Quantum Max Cut on a graph with 7 vertices and 11 edges

On 7 qubits, hᵢⱼ = (1 − SWAPᵢⱼ)/2 projects on a singlet. Bound the top eigenvalue λ of Σ hᵢⱼ over the 11 edges 1–2, 1–3, 1–6, 2–3, 2–6, 3–4, 4–5, 4–7, 5–6, 5–7, 6–7.

Bounds are rounded outwards (lower ones down, upper ones up). Percentages come from the printed bounds, and the share of λ that the matching achieves is rounded down.

Any state's score bounds λ from below. A maximum cut, {1,3,5,7} | {2,4,6}, misses 1–3, 2–6, 5–7, and scores 8/2 as a product state. Singlets on the matching 1–3, 4–7, 5–6 leave 1/4 on the other edges, and score 3 + 8/4 = 5.

From above, a star of d edges has Σh ≤ (d+1)/2, so the positive parts of 2⟨h⟩ − 1 form a fractional matching. Its dual, yᵢ + yⱼ ≥ 1 with y = 1/2 on every vertex, gives λ ≤ (11 + 3.5)/2 = 7.25.

Squares of Hermitian operators are nonnegative, and expand by h² = h and {hᵢⱼ, hᵢₖ} = (hᵢⱼ + hᵢₖ − hⱼₖ)/2. Images are under the 8 symmetries generated by (5 7), (1 2) and (1 5)(2 7)(3 4).
  (2 − (h₁₃ + h₂₃ + h₃₄))² = 4 − 2(h₁₃ + h₂₃ + h₃₄) − 0.5(h₁₂ + h₁₄ + h₂₄), weight 24, 2 images
  (7 − 3(h₁₆ + h₂₆ + h₅₆ + h₆₇))² = 49 − 19.5(h₁₆ + h₂₆ + h₅₆ + h₆₇) − 4.5(h₁₂ + h₁₅ + h₁₇ + h₂₅ + h₂₇ + h₅₇), weight 4
  (3 − 2(h₁₂ + h₁₃ + h₂₃))² = 9 − 6(h₁₂ + h₁₃ + h₂₃), weight 8, 2 images
  (3 − 2(h₁₂ + h₁₆ + h₂₆))² = 9 − 6(h₁₂ + h₁₆ + h₂₆), weight 3, 2 images
The weighted sum is ≥ 0, with constant 2×24×4 + 4×49 + 2×8×9 + 2×3×9 = 586. Dropping non-edges, each coefficient of −h should reach 96:
  1–2, 5–7: 24×0.5 + 4×4.5 + 8×6 + 3×6 = 96
  1–3, 2–3, 4–5, 4–7: 24×2 + 8×6 = 96
  1–6, 2–6, 5–6, 6–7: 4×19.5 + 3×6 = 96
  3–4: 2×24×2 = 96
So λ ≤ 586/96 < 6.1042.

Diagonalization certifies 5.59236 ≤ λ ≤ 5.59237. Measured from the lower end, the stars are 30% off and these squares 9.2%. At level k of a hierarchy, a semidefinite program finds the best sum of squares of degree-k polynomials in Paulis or swaps:
  Pauli level 1 (7 moments): λ ≤ 6.8751, 23% off
  swap level 1 (30 moments): λ ≤ 5.7538, 2.9% off
  Pauli level 2 (30 moments): λ ≤ 5.6157, 0.42% off
  swap level 2 (50 moments, 0.3 s): λ ≤ 5.59237, <0.001% off

Uncertified ⟨h⟩ at swap level 1 (in brackets, the top eigenstate), for one edge of each symmetry class: 0.37 (0.00) on 1–2, 0.56 (0.74) on 1–3, 0.54 (0.58) on 1–6, 0.66 (0.29) on 3–4. The relaxation puts 7.539 on the 21 pairs within {1…7}, where a total spin ≥ 1/2 allows (7 − 1)(7 + 3)/8 = 7.5. That constraint alone gives 5.7430, closing 7% of the gap.

Total spin 7/2 scores 0. For each lower total spin S, the top eigenvalue, and its bound from swap level 1 with ⟨hS²⟩ = S(S+1)⟨h⟩ imposed:
  S = 5/2, irrep [6,1], dimension 7 − 1 = 6: x/2 ≈ 2.707, where x² − 8x + 14 = 0; bound 2.708
  S = 3/2, irrep [5,2], dimension 21 − 7 = 14: x/2 ≈ 4.714, where x³ − 18x² + 98x − 162 = 0; bound 4.758
  S = 1/2, irrep [4,3], dimension 35 − 21 = 14: x/2 ≈ 5.592, where x³ − 22x² + 146x − 280 = 0; bound 5.737
Only S = 1/2 has a bound reaching λ.

By the printed squares alone, the matching achieves 5/6.1042 ≥ 81.9% of λ.